Ground-state bootstrap of three coupled Kerr oscillators

Bosonic modes a, b and c have, with no cut-off on the number of quanta,
  H = a†²a² + a†a + b†²b² + b†b + c†²c² + c†c − 0.5(a†b† + ab) − 0.5(b†c† + bc) − 0.5(a†c† + ac).
Bound its lowest eigenvalue E₀ on both sides.

Bounds, including derived ones, are rounded outwards (lower ones down, upper ones up). Widths and growth factors come from the printed numbers, and keep two significant digits.

Means are taken in a ground state, averaged over (a, b, c) → (−a, −b, −c), (b, c) → (c, b), (a, b) → (b, a) and complex conjugation, so they are real. The equations of motion are
  [a, H] = 2a†a² + a − 0.5b† − 0.5c†
  [b, H] = 2b†b² − 0.5a† + b − 0.5c†
  [c, H] = 2c†c² − 0.5a† − 0.5b† + c
Stationarity, ⟨[O, H]⟩ = 0, gives
  O = a²: 4⟨a†a³⟩ + 4⟨a²⟩ − ⟨b†a⟩ − ⟨c†a⟩ = 0
  O = ab: 2⟨a†a²b⟩ + 2⟨b†ab²⟩ − 0.5⟨a†a⟩ + 2⟨ab⟩ − 0.5⟨c†a⟩ − 0.5⟨b†b⟩ − 0.5⟨c†b⟩ − 0.5 = 0
  O = bc: 2⟨b†b²c⟩ + 2⟨c†bc²⟩ − 0.5⟨b†a⟩ − 0.5⟨c†a⟩ − 0.5⟨b†b⟩ + 2⟨bc⟩ − 0.5⟨c†c⟩ − 0.5 = 0
  O = ac: 2⟨a†a²c⟩ + 2⟨c†ac²⟩ − 0.5⟨a†a⟩ − 0.5⟨b†a⟩ + 2⟨ac⟩ − 0.5⟨c†b⟩ − 0.5⟨c†c⟩ − 0.5 = 0
No operator lowers the ground energy, so ⟨O†[H, O]⟩ ≥ 0:
  O = a: −2⟨a†²a²⟩ − ⟨a†a⟩ + 0.5⟨ab⟩ + 0.5⟨ac⟩ ≥ 0
  O = a†: 2⟨a†²a²⟩ + 5⟨a†a⟩ − 0.5⟨ab⟩ − 0.5⟨ac⟩ + 1 ≥ 0
  O = a†a: 0.5⟨ab⟩ + 0.5⟨ac⟩ ≥ 0
  O = a†b: 2⟨a†²b†a²b⟩ − 2⟨a†b†²ab²⟩ + 0.5⟨a†a²b⟩ + 4⟨a†b†ab⟩ + 0.5⟨a†abc⟩ − 0.5⟨b†ab²⟩ − 0.5⟨b†abc⟩ − 2⟨b†²b²⟩ + ⟨ab⟩ + 0.5⟨bc⟩ ≥ 0

For a short certificate, H equals −0.64 + v†Gv, where the positive pivots of G's Gaussian elimination show that it is a sum of squares:
  v = (bc, ac, ab, c†c, b†b, a†a, a†b†, 1), G = [1.16, 0, 0, 0, 0, 0, 0, −0.5; 0, 1.16, 0, 0, 0, 0, 0, −0.5; 0, 0, 0.422, −0.218, 0.142, 0.142, 0, −0.2; 0, 0, −0.218, 1, −0.58, −0.58, 0.218, 0; 0, 0, 0.142, −0.58, 1, −0.24225, −0.142, −0.03125; 0, 0, 0.142, −0.58, −0.24225, 1, −0.142, −0.03125; 0, 0, 0, 0.218, −0.142, −0.142, 0.0625, −0.016; −0.5, −0.5, −0.2, 0, −0.03125, −0.03125, −0.016, 0.5775], pivots ≈ 1.2, 1.2, 0.42, 0.89, 0.66, 0.16, 0.0016, 0.027
So E₀ ≥ −0.64.

By themselves, squares O†O with O above degree 2 add nothing, since their leading terms can't cancel. They count in the rows that impose both ⟨O†O⟩ ≥ 0 and ⟨O†[H, O]⟩ ≥ 0. The table has the least and greatest ⟨H⟩ that the constraints allow, for all O up to a degree, from exactly checked semidefinite duals. The width between them is relative to 0.391, the best upper bound's gain over the best coherent state, whose energy is about 0.

constraints | free moments | lower | upper | width | seconds
squares only | 20 | −0.413 | none | — | 0.08
both, degree 2 | 33 | −0.413 | −0.212 | 0.51 | 0.2
both, degree 3 | 105 | −0.391135 | −0.39058 | 0.0014 | 4
both, degree 4 | 254 | −0.391113764 | −0.39111355 | 5.5×10⁻⁷ | 120

A trial state with 18 oscillator states a mode gives E₀ ≤ −0.391113759. With constraints left out at degree 3, each bound's distance from the opposite end of the best interval, [−0.391113764, −0.391113759], grows by the factor in brackets:

restriction | lower | upper
O above degree 2 only annihilates | −0.3991 (×380) | −0.272 (×220)
O above degree 2 has at most one creation operator | −0.39141 (×14) | −0.285 (×200)
no O above degree 2 mixes modes | −0.3979 (×320) | −0.275 (×220)
⟨O†[H, O]⟩ ≥ 0 only to degree 2, stationarity kept | −0.391135 (×1.0) | −0.289 (×190)
⟨O†O⟩ only to degree 2 | −0.3986 (×350) | −0.3840 (×13)

With ⟨H⟩ at most the trial state's energy, the constraints bound other means, beside uncertified values.

mean of | certified at degree 3 | an optimum with squares only
a†a | [0.12952, 0.12967] | 0.15
a†²a² | [0.01177, 0.01180] | 0.015
a†² + a² | [0.06587, 0.06609] | 0.11
a†b + b†a | [0.14632, 0.14656] | 0.18
a†b† + ab | [0.54338, 0.54363] | 0.60
a†b†ab | [0.07811, 0.07818] | 0.098

The vacuum gives E₀ ≤ 0. On the Fock states |0, 0, 0⟩, |0, 1, 1⟩, |1, 0, 1⟩, |1, 1, 0⟩, |1, 2, 1⟩,
  H = [0, −0.5, −0.5, −0.5, 0; −0.5, 2, 0, 0, −0.5√2; −0.5, 0, 2, 0, 0; −0.5, 0, 0, 2, −0.5√2; 0, −0.5√2, 0, −0.5√2, 6],
and the vector (1, 0.23, 0.21, 0.23, 0.05) gives E₀ ≤ −0.336. The ratio ⟨a†²a²⟩/⟨a†a⟩² is in [0.6999, 0.7035], so the number distribution is narrower than Poisson's. The covariance of a†a and b†b is positive, in [0.06129, 0.06141].